Five s and d bosons between the U(5), O(6) and SU(3) limits: the lowest L = 2 level

In the interacting boson model of a nucleus, five bosons occupy one s and five d states. With n_d the number of d bosons, d̃_m = (−1)^m d_(−m) and T_k = [d† × d̃] coupled to rank k,
H = 20 n_d − Q·Q, Q = d†s + s†d̃ − 0.4 (√7/2) T₂,
in units of the quadrupole strength. Bound E, the lowest energy with angular momentum L = 2.

After allowing for any numerical error, bounds are rounded outwards (lower ones down, upper ones up), and gaps come from the printed numbers. In the pair matrices, diagonal elements are rounded down, and the others away from zero.

Q = 0.6 Q′ + 0.4 Q″ mixes generators of O(6) and SU(3), so Q·Q = 0.6 Q′·Q′ + 0.4 Q″·Q″ − 0.42 T₂·T₂. In the labels σ of O(6) and τ of O(5), Q′·Q′ = σ(σ + 4) − τ(τ + 3), while Q″·Q″ = C/2 − 3L(L + 1)/8 with the SU(3) Casimir C = λ² + μ² + λμ + 3λ + 3μ, and T₂·T₂ = [4n_d(n_d + 5) − 4τ(τ + 3) + L(L + 1)]/14. So at L = 2, H = f − 0.6 σ(σ + 4) − 0.2 C, with f = 20.6 n_d + 0.12 n_d² + 0.48 τ(τ + 3) + 1.08, and E is at least the sum of the parts' minima. This L allows τ = 1, 2, 4, 5 with n_d = τ, τ + 2, …, and f is least at n_d = 1, τ = 1. With σ ≤ 5 and C ≤ 10·13 (at λ = 10, μ = 0), E ≥ 23.72 − 27 − 26 ≥ −29.28. The first two parts both conserve τ, and together are tridiagonal in n_d, since σ(σ + 4) = 5·9 − P†P with P = d̃·d̃ − s². At τ = 1 the diagonal is (3.92, 48.48, 103.6) and the off-diagonal −0.6·(√168, √72), with no eigenvalue below 2.59. Next, τ = 2 has none below 23.39, τ = 4 none below 71.84 and τ = 5 none below 99.28. So E ≥ 2.59 − 26 ≥ −23.41.

H is also a sum over 10 pairs, once one-body terms are shared among 4 partners. On the pair states (s², d²) of spin 0, (sd, d²) of spin 2 and d² of spin 4, the pair Hamiltonian, rounded so that its lowest eigenvalues can only fall, is [−2.5, −4.4722; −4.4722, 8.8], [1.43, 1.4967; 1.4967, 9.48] and 9.2, with lowest eigenvalues ≥ −4.0558, 1.1607 and 9.2. So E ≥ 10·(−4.0558) ≥ −40.56. Fixing ⟨L·L⟩ = 6 gives −27.03.

Squares of one-body operators can't be negative, so they can be subtracted from H first, as can any multiple of L·L − 6, which vanishes in this sector. The best choice, rounded, is O₁†·O₁ + 1.02 (L·L − 6), with O₁ = −0.3 d†s + 1.4 s†d̃ + 0.1 (√7/2) T₂. The pair matrices become [−2.113, −2.5939; −2.5939, 17.5682], [−2.1449, 1.2909; 1.2909, 12.1707] and −2.4068, with lowest eigenvalues ≥ −2.4492, −2.2604 and −2.4068. So E ≥ 10·(−2.4492) ≥ −24.50. Unrounded, the bound is −24.36. Reoptimized, it falls to −27.03 without the squares of rank 2, while any other one kind can be left out to these digits.

The lowest L = 2 states of the three symmetry limits, and diagonalization (25 states), give upper bounds. The relaxations' moments are uncertified.
source | bound on E | ⟨n_d⟩ | ⟨n_d²⟩ | ⟨Q·Q⟩
U(5) vibrator | ≤ −9.27 | 1.00 | 1.00 | 29.28
O(6) γ-soft rotor | ≤ −2.01 | 2.00 | 5.20 | 42.02
SU(3) rotor | ≤ 18.26 | 3.07 | 10.69 | 43.23
diagonalization | ≤ −13.65 | 1.19 | 1.76 | 37.52
with squares (30 ms) | ≥ −24.36 | 0.50 | 1.95 | 34.32
pairs and L·L (30 ms) | ≥ −27.03 | 0.59 | 2.95 | 38.82
So −23.41 ≤ E ≤ −13.65, with the lower bound from the tridiagonal matrices. Relative to the quadrupole energy 37.52, the gaps are 42% for the separate Casimirs, 26% for the tridiagonal bound, 36% for pairs with ⟨L·L⟩ fixed and 29% with squares. Those last two fix only the mean of L·L, and mixing 3/55 of the true L = 10 level into the L = 0 one meets that at the energy (3/55)·92.00 + (52/55)·(−30.32) ≈ −23.65, which no positivity condition could exclude.

Two lower bounds and the upper bound, for even L up to 8:
L | tridiagonal | with squares | E ≤
0 | −42.79 | −30.46 | −30.32
2 | −23.41 | −24.36 | −13.65
4 | −0.09 | −10.09 | 7.14
6 | 26.99 | 14.17 | 31.83
8 | 57.72 | 48.50 | 60.18
E(2) − E(0) lies between 6.91 and 16.81, and the ratio [E(4) − E(0)]/[E(2) − E(0)] between 1.80 and 5.43.